4-state Potts model on the fcc lattice, with J₁ and J₃

The infinite fcc lattice consists of the integer points (x, y, z) with x + y + z even, with metric R² = x² + y² + z². Each site has one of 4 colours s, and H = Σ J δ(sᵢ, sⱼ), counting each pair once, with couplings labelled by symmetry class.

class | R² | example | pairs per site
1 | 2 | (0,0,0) to (1,1,0) | 6
3 | 6 | (0,0,0) to (2,1,1) | 12

Bound the ground-state energy per site, E₀, for (J₁, J₃) = (3, −1), (3, −2), (−3, 1) and (−1, 1).

With spatial averages P = ⟨δ(sᵢ, sⱼ)⟩, the energy per site is E = 6J₁P₁ + 12J₃P₃. An inequality that holds in every state of a small cluster can be averaged over all the cluster's symmetry images. That makes it a linear constraint on these moments in any configuration, periodic or not. Below, a, b, c, … are the values on a cluster's sites, in order, and brackets give the classes of their pairs. Each step adds a constraint that the last optimum violates, and minimizes E again. The steps were picked from a wider search, with the final certificate known.

For (3, −1), E = 18P₁ − 12P₃. Term by term, E ≥ −12 at the moments (P₁, P₃) = (0, 1).
On the triangle a (2,0,0), b (1,1,0), c (0,−1,1) [ab in class 1; ac, bc in 3], weights 1, 1, −1 give ⟨Σ N²⟩ = 3 + 2P₁ − 4P₃ ≥ 1, or L₁ = 1 + P₁ − 2P₃ ≥ 0. Here N is the total weight of the sites of one colour, and 4 integers with a given sum have the least Σ N² when as equal as possible. It was −1 at the last optimum; now linear programming gives E ≥ −6 at (0, 1/2).
On the tetrahedron a (0,−1,−1), b (2,0,0), c (1,1,0), d (1,0,1) [bc, bd, cd in 1; ab, ac, ad in 3], weights −1, 1, 1, 1 give ⟨Σ N²⟩ = 4 + 6P₁ − 6P₃ ≥ 1+1, or L₂ = 1 + 3P₁ − 3P₃ ≥ 0. It was −1/2; now E ≥ −4 at (0, 1/3).
The certificate is E + 4 = 4L₂ + 6P₁, in which no term is negative. From above, a search of periodic cells suggests colour 1 where 2x + z ≡ 0 mod 4; colour 2 for 1; colour 3 for 2; otherwise colour 4 (4-site cell). Per cell 0 of 24 and 16 of 48 pairs are alike, which matches the optimum, so E₀ = −4.
Relative to the ordering energy (a uniformly random configuration’s energy minus this one’s), 3/2 + 4 = 11/2, the gap went 145%, 36%, 0, and dropping one constraint reopens it to 36% (L₂). For general couplings the multipliers are −4J₃ on L₂ and 6J₁ + 12J₃ on P₁. Varying J₃ alone, the proof holds for −3/2 ≤ J₃ ≤ 0. Below −3/2 the structure is beaten by colour 1 where 2x + z ≡ 0, 1 mod 4; otherwise colour 2 (4-site cell), with moments (1/3, 2/3). Above 0 it is beaten by colour 1 at (0,0,0); colour 2 at (0,1,1); colour 3 at (1,0,1); otherwise colour 4, with periods (2,0,0), (0,2,0), (0,0,2) (4-site cell), with moments (0, 0).

For (3, −2), E = 18P₁ − 24P₃. With L₁ and L₂, E ≥ −10 at (1/3, 2/3).
The certificate is E + 10 = 6L₁ + 4L₂. Take colour 1 where 2x + z ≡ 0, 1 mod 4; otherwise colour 2 (4-site cell). Per cell 8 of 24 and 32 of 48 pairs are alike, which matches the optimum, so E₀ = −10.
Relative to the ordering energy, −3/2 + 10 = 17/2, dropping one constraint reopens the gap to 24% (L₁) or 24% (L₂). As P₁ = 1/3 − L₁ + (2/3)L₂, any configuration within ε of E₀ has 1/3 − (1/6)ε ≤ P₁ ≤ 1/3 + (1/6)ε.

For (−3, 1), E = −18P₁ + 12P₃. With L₁ and L₂, E ≥ −18 at (1, 0).
On (0,0,0), (1,1,0), (−1,0,1) [ab, ac in 1; bc in 3], weights −1, 1, 1 give ⟨Σ N²⟩ = 3 − 4P₁ + 2P₃ ≥ 1, or L₃ = 1 − 2P₁ + P₃ ≥ 0. It was −1; now E ≥ −9 at (1/2, 0).
On the centred triangle a (0,1,−1), b (−1,−1,0), c (0,0,0), d (1,0,1) [ac, bc, cd in 1; ab, ad, bd in 3], weights 1, 1, −1, 1 give ⟨Σ N²⟩ = 4 − 6P₁ + 6P₃ ≥ 1+1, or L₄ = 1 − 3P₁ + 3P₃ ≥ 0. It was −1/2; now E ≥ −8 at (2/3, 1/3).
The certificate is E + 8 = 6L₃ + 2L₄. Take colour 1 where z ≡ 0, 1 mod 4; otherwise colour 2 (4-site cell). Per cell 16 of 24 and 16 of 48 pairs are alike, which matches the optimum, so E₀ = −8.
Relative to the ordering energy, −3/2 + 8 = 13/2, the gap went 154%, 15%, 0, and dropping one constraint reopens it to 31% (L₃) or 15% (L₄). The simpler choice of colour 1 everywhere has moments (1, 1), so the certificate's nonzero term is L₄ = 1, and it lies 2·1 = 2 above the lower bound.

For (−1, 1), E = −6P₁ + 12P₃. With L₁ to L₄, E ≥ −2 at (1/3, 0).
The certificate is E + 2 = 2L₄ + 6P₃. Take colour 1 where z ≡ 0 mod 3; colour 2 for 1; otherwise colour 3 (3-site cell). Per cell 6 of 18 and 0 of 36 pairs are alike, which matches the optimum, so E₀ = −2.
Relative to the ordering energy, 3/2 + 2 = 7/2, dropping one constraint reopens the gap to 29% (L₄). For general couplings the multipliers are −2J₁ on L₄ and 6J₁ + 12J₃ on P₃. Varying J₃ alone, the proof holds for J₃ ≥ 1/2. Below 1/2 the structure is beaten by colour 1 where z ≡ 0, 1 mod 4; otherwise colour 2 (4-site cell), with moments (2/3, 1/3).

The searches whose results were kept took under 0.01 s, with candidate clusters and inequalities already listed.